A one-dimensional cluster A₂B₂ with contact forces

The real line holds two bosons A of mass 3 and two bosons B of mass 1. H = Σpᵢ²/2mᵢ + Σgᵢⱼδ(xᵢ − xⱼ) over six pairs (ħ = 1), where g(AA) = −1, g(AB) = −1 and g(BB) = 2. Is A₂B₂ stable, and where is the bottom E of its spectrum?

Decimal bounds, including those on the margin of stability, are rounded outwards (lower ones down, upper ones up). Percentages come from the printed bounds.

A pair of reduced mass μ has the cusp exp(−κ|x|), with κ = −μg: κ(AA) = 1 × 3/2 = 3/2, κ(AB) = 1 × 3/4 = 3/4 and κ(BB) = −2 × 1/2 = −1. So A₂ is bound at −½ × 3/2 × 1 = −3/4 and AB is bound at −½ × 3/4 × 1 = −3/8.

Hall–Post: the internal kinetic energy is the sum of the pairs' relative ones with weights (mᵢ + mⱼ)/8, and each weight divides that pair's energy. Dropping the BB repulsion leaves E ≥ −(3/4)/(3/4) − 4 × (3/8)/(1/2) = −4.

Barta: E is at least the least Hψ/ψ of any positive ψ. The product ψ of the six cusps cancels every δ, and decays in each gap at the rate a = Σκ of the pairs spanning it. With vᵢ = −∂ᵢ ln ψ/mᵢ, the four orderings up to reflection have
ordering | a | v | Hψ/ψ = −Σ½mv² | probability
AABB | 3, 3, 1/2 | −1, 0, 5/2, 1/2 | −3/2 − 25/8 − 1/8 = −19/4 | 8/57
ABAB | 3, 2, 1/2 | −1, 1, 1/2, 1/2 | −3/2 − 1/2 − 3/8 − 1/8 = −5/2 | 4/19
ABBA | 3, 2, 3 | −1, 1, −1, 1 | −3/2 − 1/2 − 1/2 − 3/2 = −4 | 1/57
BAAB | 1/2, 2, 1/2 | −1/2, −1/2, 1/2, 1/2 | −1/8 − 3/8 − 3/8 − 1/8 = −1 | 12/19
The least value, in AABB, proves E ≥ −19/4 = −4.7500. The probabilities go as 1/Πa, halved for ABBA and BAAB with no separate mirror image, and averaging gives E ≤ −36/19 ≤ −1.8947.

The v need not be a gradient. Squaring ∂ᵢ + mᵢvᵢ proves E ≥ −max Σ½mv² whenever the separation speeds of two neighbours, before and after their exchange, add up to at least −2g: 2 for AA, 2 for AB and −4 for BB. The optimum rounds to this, with v reversed and negated in mirror images.
ordering | v | Σ½mv²
AABB | −0.79, 0.21, 1.75, 0 | 2.53355
ABAB | −1, 0.17, 0.63, 0.92 | 2.533
ABBA | −0.71, 1, −1, 0.71 | 2.5123
BAAB | −1.33, −0.5, 0.5, 1.33 | 2.5189
In AABB, for instance, AA has 2 × 1 = 2, AB has 1.54 + 0.46 = 2 with ABAB and BB has 2 × (−1.75) = −3.5. Hence E ≥ −2.53355.

For an upper bound, let the rate in a gap depend freely on the two groups that it separates: a = 2.8 for A–AB₂, 0.9 for B–A₂B, 2.7 for A₂–B₂ and 2.4 for AB–AB.
ordering | probability, rounded to sum to 1 | v | Σ½mv² | contacts Σga
AABB | 0.2465 | −14/15, 1/30, 1.8, 0.9 | 3.333 | −2.8 − 2.7 + 1.8 = −3.7
ABAB | 0.2774 | −14/15, 0.4, 0.5, 0.9 | 2.167 | −2.8 − 2.4 − 0.9 = −6.1
ABBA | 0.0446 | −14/15, 0.4, −0.4, 14/15 | 2.773 | −2.8 + 4.8 − 2.8 = −0.8
BAAB | 0.4315 | −0.9, −0.5, 0.5, 0.9 | 1.560 | −0.9 − 2.4 − 0.9 = −4.2
The unrounded entries give E ≤ −2.2325, and sums of 3, 8 and 24 such functions, with identical particles told apart and then symmetrized, give −2.2809, −2.3090 and −2.3190 (1.4 s).

Against E ≤ −2.3190, relative gaps are 72% for Hall–Post, 105% for Barta and 9.0% for the unrounded v, whose bound is −2.5281 (10 ms). Dropping the BB repulsion lowers that to −3.245. Uncertified, the optimum's multipliers (and the trial state) give probability 0.284 (0.374) to BAAB, 0.409 (0.303) to AABB and 0.253 (0.285) to ABAB, the trial state's three likeliest orderings, while ⟨δ⟩ is 1.77 (1.76) for AA, 0.85 (0.85) for AB and 0.06 (0.26) for BB.

The same bound on the fragments gives thresholds of at least −1.9728 for B + A₂B, −3/4 for AB + AB, −3/4 for A₂ + B₂ and at least −0.5770 for A + AB₂. So A₂B₂ is stable, by at least 0.3462, or about 15% of |E|.